Ground-state bootstrap of two coupled Kerr oscillators and one linear mode with one-photon driving

Bosonic modes a, b and c have, with no cut-off on the number of quanta,
  H = a†²a² − 2a†a + b†²b² − 2b†b + 4c†c + 2(c† + c) + 2(a†b + b†a) + 2(b†c + c†b) + 2(a†c + c†a).
Bound its lowest eigenvalue E₀ on both sides.

Bounds, including derived ones, are rounded outwards (lower ones down, upper ones up). Widths and growth factors come from the printed numbers.

Means are taken in a ground state, averaged over (a, b) → (b, a) and complex conjugation, so they are real. The equations of motion are
  [a, H] = 2a†a² − 2a + 2b + 2c
  [b, H] = 2b†b² + 2a − 2b + 2c
  [c, H] = 2a + 2b + 4c + 2
Stationarity, ⟨[O, H]⟩ = 0, gives
  O = a: 2⟨a†a²⟩ − 2⟨a⟩ + 2⟨b⟩ + 2⟨c⟩ = 0
  O = c: 2⟨a⟩ + 2⟨b⟩ + 4⟨c⟩ + 2 = 0
  O = a²: 4⟨a†a³⟩ − 2⟨a²⟩ + 4⟨ab⟩ + 4⟨ac⟩ = 0
  O = ab: 2⟨a†a²b⟩ + 2⟨b†ab²⟩ + 2⟨a²⟩ − 4⟨ab⟩ + 2⟨ac⟩ + 2⟨b²⟩ + 2⟨bc⟩ = 0
  O = c²: 4⟨ac⟩ + 4⟨bc⟩ + 8⟨c²⟩ + 4⟨c⟩ = 0
No operator lowers the ground energy, so ⟨O†[H, O]⟩ ≥ 0:
  O = a: −2⟨a†²a²⟩ + 2⟨a†a⟩ − 2⟨b†a⟩ − 2⟨c†a⟩ ≥ 0
  O = a†: 2⟨a†²a²⟩ + 2⟨a†a⟩ + 2⟨b†a⟩ + 2⟨c†a⟩ − 2 ≥ 0
  O = c: −2⟨c†a⟩ − 2⟨c†b⟩ − 4⟨c†c⟩ − 2⟨c⟩ ≥ 0
  O = c†: 2⟨c†a⟩ + 2⟨c†b⟩ + 4⟨c†c⟩ + 2⟨c⟩ + 4 ≥ 0
  O = a†a: −2⟨b†a⟩ − 2⟨c†a⟩ ≥ 0
  O = a†b: 2⟨a†²b†a²b⟩ − 2⟨a†b†²ab²⟩ − 2⟨a†b†a²⟩ + 4⟨a†b†ab⟩ − 2⟨a†c†ab⟩ + 2⟨b†²ab⟩ + 2⟨b†c†ab⟩ − 2⟨b†²b²⟩ − 2⟨b†a⟩ − 2⟨c†b⟩ ≥ 0

By themselves, squares O†O with O above weight 2 add nothing, since their leading terms can't cancel. They count in the rows that impose both ⟨O†O⟩ ≥ 0 and ⟨O†[H, O]⟩ ≥ 0. The weights are 1 for a and b and 2 for c. The table has the least and greatest ⟨H⟩ that the constraints allow, for all O up to a weight, from exactly checked semidefinite duals. The width between them is relative to 2.43, the best upper bound's gain over the best coherent state, whose energy is about −10.

constraints | free moments | lower | upper | width | seconds
squares only | 32 | −12.82 | none | — | 0.05
both, weight 2 | 42 | −12.82 | −4.72 | 3.3 | 0.1
both, weight 3 | 146 | −12.502 | −11.02 | 0.61 | 3
both, weight 4 | 363 | −12.451 | −12.28 | 0.070 | 56

A trial state with 18 oscillator states a mode gives E₀ ≤ −12.432. With constraints left out at weight 3, each bound's distance from the opposite end of the best interval, [−12.451, −12.432], grows by the factor in brackets:

restriction | lower | upper
O above weight 2 only annihilates | −12.81 (×5.4) | −4.86 (×5.3)
O above weight 2 has at most one creation operator | −12.520 (×1.3) | −7.67 (×3.3)
no O above weight 2 mixes modes | −12.73 (×4.3) | −6.23 (×4.3)
⟨O†[H, O]⟩ ≥ 0 only to weight 2, stationarity kept | −12.65 (×3.1) | −6.82 (×3.9)
⟨O†O⟩ only to weight 2 | −12.76 (×4.7) | −9.78 (×1.9)

With ⟨H⟩ at most the trial state's energy, the constraints bound other means, beside uncertified values.

mean of | certified at weight 3 | an optimum with squares only
a†a | [2.20, 2.54] | 2.40
c†c | [0.66, 0.95] | 0.96
a†²a² | [3.3, 4.6] | 3.83
a† + a | [0.58, 0.88] | 0.79
a†² + a² | [−1.7, −0.1] | −1.21
a†b + b†a | [−4.17, −3.23] | −3.51
a†b† + ab | [0.6, 2.7] | 2.07
a†b†ab | [4.4, 6.0] | 5.43

The best coherent state, rounded to a = 0.5 + 1.3i, b = 0.5 − 1.3i and c = −1, gives E₀ ≤ −9.992. The ratio ⟨a†²a²⟩/⟨a†a⟩² is in [0.51, 0.96], so the number distribution is narrower than Poisson's.